Josephson array at offset charge 2/5 on the triangular lattice: moment bootstrap

On the infinite triangular lattice, each site has a phase θ and an integer charge n = −i∂/∂θ. A site has 6 neighbours. With ν = n − 2/5 and θ_ij = θ_i − θ_j,
H = ½ Σ ν_i² − 0.05 Σ_⟨ij⟩ cos θ_ij.
Bound the ground-state energy per site, e.

Bounds and proved ranges are rounded outwards (lower ends down, upper ends up). Gaps come from the rounded bounds.

A first lower bound is an uncertainty relation. Let C + iS = 0.05 Σ_j exp i(θ − θ_j) around a site, so that C² + S² ≤ 0.09. For A = ν − i(0.8)S, A†A ≥ 0 reads ν² ≥ 0.8C − 0.64S². A site's energy is at least ½ν² − ½C ≥ 0.32C² − 0.1C − 0.0288, so e ≥ −0.037. Using instead ν² ≥ 0.16 and C ≤ 0.3 gives −0.07.

Trial states give the upper bounds 0.07169 from a mean-field product with ⟨n⟩ = 0.21 and |⟨exp iθ⟩| = 0.48; 0.07059 from a product of clusters of 4 sites.

The bootstrap works with the moments of a large periodic lattice's ground state, which stays a ground state when averaged over the space group, complex conjugation and the global phase. Let 1 be a neighbour of site 0, with a prime for another such neighbour, and average over the choices. Products are Weyl-ordered. Then
e = ½⟨ν²⟩ − 0.15⟨cos(θ₀ − θ₁)⟩.
Minimizing this under constraints that the ground state obeys gives a lower bound. For any operators O, the matrix ⟨O†O′⟩ is positive (positivity), and ⟨[H, O]⟩ = 0 (stationarity). As no O can lower the energy, the matrix G(O, O′) = ½⟨O†[H, O′] + O′†[H, O]⟩ is positive too (stability). For example,
⟨[H, ν₀ exp i(θ₀ − θ₁)]⟩ = −0.025 − (1/8)⟨cos(θ₁ − θ₁′)⟩ − ⟨ν₀ν₁ cos(θ₀ − θ₁)⟩ + ⟨ν₀² cos(θ₀ − θ₁)⟩ + 0.025⟨cos(2θ₀ − 2θ₁)⟩ + (1/8)⟨cos(2θ₀ − θ₁ − θ₁′)⟩ = 0
G(exp(iθ), exp(iθ)) = 1/2 + ⟨ν⟩
G(exp(−iθ), exp(−iθ)) = 1/2 − ⟨ν⟩
G(exp i(θ₀ − θ₁), exp i(θ₀ − θ₁)) = 1

The first rung is positivity for the operators 1, ν₀, and ν_j and exp ±iθ_0j for the 6 neighbours j of site 0. Later rungs add stationarity and stability, which grow with the moments in use, and these groups of operators (not counting any that the first rung has):
phases (19 operators): exp iθ within two steps
far (60 operators): ν and exp iθ_ij on bonds with an end within one step
two-step (54 operators): exp iθ_ik for two-step paths ijk that contain site 0
doubles (12 operators): exp 2iθ_ij on bonds at site 0
kicks (76 operators): exp iθ_i times 1, ν_i, ν_j or exp iθ_ij, and adjoints, on the same bonds
currents (24 operators): ν_i exp ±iθ_ij there
integers: ⟨O†N(N − 1)O′⟩ is positive for phase factors O, as N = n₀ or n₀ + n_j is a whole number
Each dual certificate is checked in interval arithmetic. Its residual is controlled by a priori bounds from ⟨ν²⟩ ≤ 0.47, which holds because e is at most the energy of n = 0.

Each row keeps the earlier constraints. Where there was a choice, the first column shows the gap that each candidate would leave, and the best was taken. Gaps to 0.07059 are relative to the best trial state's gain over the state n = 0, which is 0.08 − 0.07059 = 0.00941.
gap if added | added | moments | largest matrix | e ≥ | gap | seconds (other candidates excluded)
– | first rung | 16 | 20 | −0.01969 | 959% | 0.02
phases 959%, far 945%, two-step 882%, doubles 899%, kicks 816%, currents 816%, integers 410%, stationarity 959%, stability 959% | integers | 93 | 20 | 0.03198 | 410% | 0.03
phases 395%, far 378%, two-step 337%, doubles 345%, kicks 136%, currents 145%, stationarity 374%, stability 410% | kicks | 109 | 38 | 0.05780 | 136% | 0.1
phases 136%, far 136%, two-step 134%, doubles 136%, currents 123%, stationarity 117%, stability 136% | stationarity | 109 | 38 | 0.05955 | 117% | 0.1
phases 117%, far 114%, two-step 116%, doubles 117%, currents 116%, stability 117% | far | 283 | 80 | 0.05990 | 114% | 0.3
phases 114%, two-step 113%, doubles 113%, currents 99%, stability 114% | currents | 309 | 104 | 0.06131 | 99% | 0.4
phases 99%, two-step 87%, doubles 98%, stability 99% | two-step | 620 | 146 | 0.06239 | 87% | 2
phases 87%, doubles 86%, stability 87% | doubles | 666 | 158 | 0.06246 | 86% | 2
phases 86%, stability 86% | phases | 666 | 158 | 0.06246 | 86% | 2
– | stability | 726 | 158 | 0.06246 | 86% | 2
The last rung has 33 stationarity equations. Its gap is 802% without integers, 109% without currents, 98% without two-step, 95% without stationarity, 90% without far, 87% without doubles and still 86% without any one of phases, kicks or stability.

Some optimal moments of the first and last rungs follow. They are uncertified, and quantities at an optimum use their unrounded values. Extremizing a moment on the last rung, with the energy held below the best trial state's, proves a range for it. A dash marks a first-rung moment that isn't in e.
moment | first rung | last rung | proved range
⟨ν⟩ | – | −0.17 | −0.36 to 0.04
⟨ν²⟩ | 0.039 | 0.217 | 0.177 to 0.266
⟨cos(θ₀ − θ₁)⟩ | 0.26 | 0.31 | 0.11 to 0.42
⟨ν₀ν₁⟩ | – | 0.01 | −0.08 to 0.14
⟨cos(2θ₀ − 2θ₁)⟩ | – | −0.002 | −0.06 to 0.06
The mean charge ⟨n⟩ = ⟨ν⟩ + 2/5 is strictly between 0 and 1, which excludes a Mott insulator of integer filling. In all, 0.06246 ≤ e ≤ 0.07059.

With integers, kicks, stationarity, far and currents added, at other Josephson couplings:
factor | e ≥ | trial state's e | ⟨ν⟩
1/4 | 0.079742 | 0.079766 | −0.40006 to −0.39946
1/2 | 0.07881 | 0.07907 | −0.401 to −0.376
2 | −0.001 | 0.021 | −0.31 to 0.20
4 | −0.156 | −0.120 | −0.30 to 0.27